The spin of six strongly repelling electrons on a ring of 7 sites with bonds to first and second neighbours

The seven sites have one orbital each, and the 14 bonds are 1–2–…–7, 1–3, 1–6, 1–7, 2–4, 2–7, 3–5, 4–6 and 5–7. The Hamiltonian is H = −t Σ hᵢⱼ + U Σ nᵢ↑nᵢ↓, where hᵢⱼ = Σσ (c†ᵢσ cⱼσ + h.c.) hops along a bond. Here t = −1, so energies are in units of |t|.

This finite Hubbard model holds six electrons, and E(S) is its lowest energy with total spin S. Which spin does the ground state have at large U, and from which U on can that be proved?

Each U that suffices for the proof is rounded up (after a tiny safety margin that can shift even round values), and any U up to which a trial state wins is rounded down. Ratios come from the printed numbers.

The one-electron levels are −2.24698 (twice), −0.55496 (twice), 0.80194 (twice) and 4. The fully polarized state fills the lowest six, for an energy of −4.0000 at any U. There is one hole, and the product of the matrix elements −t is positive around every loop, so Nagaoka's theorem puts that state among the lowest at U = ∞. Let T be the hopping, P project on states with no doubly occupied site, and Q = 1 − P. At U = ∞ only PTP is left.

S | multiplets in P | in Q | lowest of T | lowest of PTP
0 | 35 | 455 | −10.0978 | −2.9571
1 | 63 | 525 | −10.0978 | −3.3319
2 | 35 | 105 | −7.0489 | −3.6662
3 | 7 | 0 | −4.0000 | −4.0000

The septet wins at U = ∞, and since that state feels no repulsion, its energy E* ≈ −4.0000 is an upper bound at every U. For another spin, let γ be the height of PTP above E*, and κ the depth of T below E*, so that Q(H − E*)Q ≥ U − κ. With B = QTP, the Schur complement shows that this spin lies above E* once U > κ + ‖B(PTP − E*)⁻¹B†‖, and more crudely once U > κ + ‖B‖²/γ. For S = 1 the crude value is about 6.0978 + 23.92/0.6681. Keeping all of QHQ gives the exact U at which the spin passes E*. Each value is rounded up and verified (0.2 s in all), and covers every larger U.

S | κ | γ | ‖B‖² | U that suffices: crude | with the resolvent | with all of QHQ
0 | 6.0978 | 1.0429 | 27.13 | 32.2 | 22.2 | 15.7
1 | 6.0978 | 0.6681 | 23.92 | 42.0 | 26.5 | 20.1
2 | 3.0489 | 0.3338 | 17.02 | 54.1 | 23.5 | 19.6

So the ground state is a septet for every U ≥ 20.1. The crude test asks for 2.7 times that, and the resolvent for 1.32 times. The limit is set by S = 1, although S = 2 comes closer at U = ∞. A trial state with S = 1 beats E* at U = 20 and below. Uncertified values of E(S) − E*, for the spins that depend on U, are:

U | S = 0 | S = 1 | S = 2
1 | −4.917 | −5.020 | −2.387
2 | −3.933 | −4.075 | −1.844
5 | −1.959 | −2.078 | −0.882
10 | −0.581 | −0.726 | −0.315
20 | 0.227 | −0.001 | 0.007
50 | 0.718 | 0.415 | 0.204
100 | 0.881 | 0.549 | 0.269

Other electron numbers N < 7 go the same way.

N | E* | other S | κ | γ | ‖B‖² | U with the resolvent | with all of QHQ
2 | −4.4940 (S = 1) | 0 | 0.0000 | 0.6301 | 16.00 | 4.5 | 0.01
3 | −5.3278 (S = 1/2) | 3/2 | −0.2789 | 0.2789 | 0.00 | 0 | 0
4 | −5.8955 (S = 0) | 1 | 1.4004 | 0.3590 | 19.39 | 16.1 | 11.7
4 | the same | 2 | −0.2916 | 0.2916 | 0.00 | 0 | 0
5 | −5.5577 (S = 1/2) | 3/2 | 2.2932 | 0.2387 | 18.43 | 29.4 | 25
5 | the same | 5/2 | −0.7558 | 0.7558 | 0.00 | 0 | 0